Certifying the spin gap of a C₁₂H₁₀ dication with two pentagons in the Hubbard model

The neutral parent is C₁₂H₁₀, with the SMILES [CH2]C(=C)C1=CC2=CC([CH2])=CC2=C1. Its 12 carbons, numbered in that order, have one π orbital each, and the 13 bonds are 1–2–3, 4–5–6–7–8–9, 10–11–12, 2–4, 4–12, 6–11 and 8–10. The Hamiltonian is H = −t Σ hᵢⱼ + U Σ nᵢ↑nᵢ↓, where hᵢⱼ = Σσ (c†ᵢσ cⱼσ + h.c.) hops along a bond. Here t = 1 and U = 2, so energies are in units of t.

For 10 π electrons in this finite lattice model, E(S) is the lowest energy with total spin S. Which spin lies lowest, and by how much?

Bounds are rounded outwards (lower ones down, upper ones up). Gaps and percentages come from the rounded numbers.

The Hückel levels are −2.437, −1.907, −1.353, −1, −0.626, 0 (twice), 0.228, 1.145, 1.841, 2 and 2.109, so 10 free electrons close a shell below a gap of 0.626. The table has the first four of the six possible spins.

S | multiplets | free electrons | E(S) ≤ (Lanczos vector)
0 | 169,884 | −14.65 | −11.087
1 | 283,140 | −14.02 | −10.856
2 | 141,570 | −13.02 | −10.252
3 | 30,030 | −11.44 | −9.311

The trial states suggest Δ = E(1) − E(0) ≈ 0.231, but a positive lower bound on Δ needs a lower bound on E(1) above −11.087. We minimize ⟨H⟩ over moments for which ⟨A†B⟩ is a positive semidefinite matrix, and verify the dual solution in interval arithmetic. The sector enters as ⟨A†Z⟩ = 0 for Z = Σnᵢ − 10 and the total Sᶻ − S and S⁺, which annihilate a multiplet's top state. Moments are averaged over the four permutations of the atoms that preserve H. Rung 0 draws A and B from 1, cᵢσ, nᵢ, nᵢ↑nᵢ↓, cᵢ↑cᵢ↓ and the spins Sᵢ, and each later rung adds a family, all together with adjoints, spin-rotated images and i ↔ j.

rung | added | moments | seconds | E(0) ≥ | E(1) ≥ | Δ ≥ | Δ ≤
0 | – | 257 and 467 | 0.6 | −14.625 | −14.021 | −2.934 | 3.769
1 | nᵢ↓cᵢ↑ on the 12 atoms | 358 and 669 | 0.8 | −11.710 | −11.479 | −0.392 | 0.854
2 | Sᶻᵢcⱼ↑ + S⁻ᵢcⱼ↓ on the 13 bonds | 733 and 1446 | 4.0 | −11.371 | −11.168 | −0.081 | 0.515
3 | Sᶻᵢcₖ↑ + S⁻ᵢcₖ↓ on the 19 pairs i, k two bonds apart | 1637 and 3442 | 35 | −11.248 | −11.054 | 0.033 | 0.392
4 | c†ᵢσ cⱼσ′ and cᵢσ cⱼσ′ on the 13 bonds | 2004 and 4411 | 60 | −11.245 | −11.048 | 0.039 | 0.389

Rung 3 is the first to prove Δ > 0, and the last bracket is 152% as wide as the expected gap. For the other spins, rung 1 without the condition on S⁺ gives E(S) ≥ −10.854 for all S ≥ 2. So the ground state is a singlet, and these bounds put every other spin at least 0.039 higher. The differences of each rung's two lower bounds, 0.231, 0.203, 0.194 and 0.197 from rung 1 on, are only estimates. At rung 2, a rotation-invariant mixture with only ⟨S²⟩ ≥ 2 has 733 moments and gives E(1) ≥ −11.372, a loss of 0.204. Keeping Sᶻ = 1 but dropping the condition on S⁺ gives −11.168, with no loss at these digits.

Some uncertified moments at rung 4, beside the symmetry-averaged trial states', are:

moment | S = 0, optimum | S = 0, trial | S = 1, optimum | S = 1, trial
⟨Sᶻ₁⟩ | 0.000 | 0.000 | 0.270 | 0.336
⟨Sᶻ₂⟩ | 0.000 | 0.000 | −0.019 | −0.040
⟨Sᶻ₄⟩ | 0.000 | 0.000 | 0.076 | 0.101
⟨Sᶻ₅⟩ | 0.000 | 0.000 | 0.052 | 0.031
⟨Sᶻ₆⟩ | 0.000 | 0.000 | 0.039 | 0.036
⟨Sᶻ₇⟩ | 0.000 | 0.000 | 0.039 | −0.002
⟨Sᶻ₈⟩ | 0.000 | 0.000 | 0.005 | −0.001
⟨Sᶻ₉⟩ | 0.000 | 0.000 | 0.137 | 0.139
⟨h₁₂⟩ | 1.198 | 1.213 | 1.099 | 1.077
⟨h₂₄⟩ | 0.770 | 0.740 | 0.903 | 0.938
⟨h₄₅⟩ | 1.085 | 1.135 | 0.966 | 0.940
⟨h₅₆⟩ | 1.032 | 1.004 | 1.097 | 1.155
⟨h₆₇⟩ | 1.214 | 1.264 | 1.143 | 1.179
⟨h₆,₁₁⟩ | 0.727 | 0.749 | 0.653 | 0.600
⟨h₇₈⟩ | 0.883 | 0.847 | 0.906 | 0.898
⟨h₈₉⟩ | 1.365 | 1.432 | 1.279 | 1.306
electrons per orbital at −1.000 | 1.856 | 1.897 | 1.797 | 1.898
electrons per orbital at −0.626 | 1.661 | 1.835 | 1.116 | 0.976
electrons per orbital at 0.000 | 0.202 | 0.094 | 0.521 | 0.541
electrons per orbital at 0.228 | 0.137 | 0.122 | 0.146 | 0.081

For other values of U the first rungs give these lower bounds on Δ.

U | E(0) ≤ | E(1) ≤ | difference | rung 1 | rung 2
1 | −12.658 | −12.261 | 0.397 | 0.169 | 0.275
4 | −8.957 | −8.911 | 0.046 | −1.334 | −0.595
8 | −6.966 | −7.013 | −0.047 | −2.283 | −1.000
16 | −5.699 | −5.744 | −0.045 | −2.822 | −1.171